Ising chain of seven spins with a mode that stretches one bond and shortens another

With Pauli matrices X, Y, Z, and no cut-off on the quanta, whose energy is the unit,
H = h + a†a + gV(a + a†), g = 0.5,
h = 0.5(X₁ + X₂ + X₃ + X₄ + X₅ + X₆ + X₇) − 0.25(Z₁Z₂ + Z₂Z₃ + Z₃Z₄ + Z₄Z₅ + Z₅Z₆ + Z₆Z₇),
V = Z₄Z₅ − Z₅Z₆.
Enclose the lowest energy E.

Bounds are rounded outwards (lower ones down, upper ones up). Gaps come from the printed numbers.

h has the lowest level −3.690. With |A|² = A†A, dropping |a + gV|² leaves h − 0.25V² ≥ −4.277, where
V² = 2 − 2Z₄Z₆.
The bound ignores the commutators
C = [h, V] = −i(Y₄Z₅ + Z₄Y₅ − Y₅Z₆ − Z₅Y₆),
D = [V, C] = −2(X₄ + X₆) − 4X₅ + 4Z₄X₅Z₆,
C†C = 4 + 2(X₄X₅ − Y₄Y₆ − Z₄Z₆ + X₅X₆).

Eigenstates have ⟨[H, Va]⟩ = ⟨(C − V)a − gV²⟩ = 0. Adding cg times this and its adjoint turns the square into |a + g(1 − c)V − gcC|², and leaves h − g²[(1 + c²)V² − c(1 − c)D + c²C†C]. Its lowest level, a lower bound on E for any c, is at least −4.047 at c = 0.15, −4.019 at 0.2, −4.016 at 0.25, −4.037 at 0.3 and −4.150 at 0.4 (near the best of eleven values tried, 60 ms in all). For c = 0.25 the operator is
h − 0.265625V² + 0.046875D − 0.015625C†C = −0.59375 + 0.5(X₁ + X₂ + X₃ + X₇) + 0.40625(X₄ + X₆) + 0.3125X₅ − 0.25(Z₁Z₂ + Z₂Z₃ + Z₃Z₄ + Z₄Z₅ + Z₅Z₆ + Z₆Z₇) − 0.03125(X₄X₅ − Y₄Y₆ + X₅X₆) + 0.5625Z₄Z₆ + 0.1875Z₄X₅Z₆.

The adiabatic bound works with the coordinate q = (a + a†)/2 instead. The zero-point energy of an oscillator of frequency κ gives a†a ≥ (1 − κ²)q² − (1 − κ)/2, and what is left can be minimized at each q. The lowest level of h + qV is concave in q, so it lies above its chords, and its slope is at most 2 in size. At q = −1.2, −1, …, 1.2 it is at least −4.9, −4.571, −4.273, −4.023, −3.837, −3.726, −3.69, −3.726, −3.837, −4.022, −4.272, −4.57, −4.9. With κ = 0.4 the worst piece is −3.081 + 1.49q + 0.84q² − 0.3, at q ≈ −0.887, so E ≥ −4.042. A finer and wider grid gives −4.037 at κ = 0.35, and a coherent state at q = 0 gives E ≤ −3.689.

Ritz gives −3.846 with 1 quantum, −3.890 with 2, −3.90791 with 4 and −3.9087649 with 8. From below, E ≥ x if every 128×128 pivot Fₙ = h + n − x − (n + 1)g²VFₙ₊₁⁻¹V is positive, where a completed square shows Fₙ ≥ n/2 for large n. With that and Ritz at 17 quanta, E is in [−3.9087653, −3.9087652] (0.2 s). Relative to the shift from h's level (≈ 0.219) the gaps are 168% (square), 49% (commutator) and 59% (adiabatic).

uncertified means | h | V² | D | C†C
lowest level at c = 0 | −3.57 | 2.84 | 9.13 | 7.52
at c = 0.25 | −3.61 | 2.64 | 8.84 | 7.61
Ritz state, with ⟨a†a⟩ ≈ 0.20 | −3.45 | 2.51 | 6.78 | 7.63

As g varies, with the lower bounds on the left:
g | square | commutator (c) | adiabatic (κ) | E | coherent state
0.125 | −3.719 | −3.706 (0.2) | −3.705 (0.97) | [−3.700, −3.699] | −3.689
0.25 | −3.812 | −3.757 (0.2) | −3.760 (0.88) | [−3.731, −3.730] | −3.689
0.375 | −3.988 | −3.854 (0.25) | −3.848 (0.7) | [−3.792, −3.791] | −3.689
0.5 | −4.277 | −4.016 (0.25) | −4.037 (0.35) | [−3.909, −3.908] | −3.689
0.75 | −5.285 | −4.748 (0.15) | −5.066 (0.1) | [−4.645, −4.644] | −4.594
1 | −6.899 | −6.485 (0.05) | −6.755 (0.05) | [−6.277, −6.276] | −6.268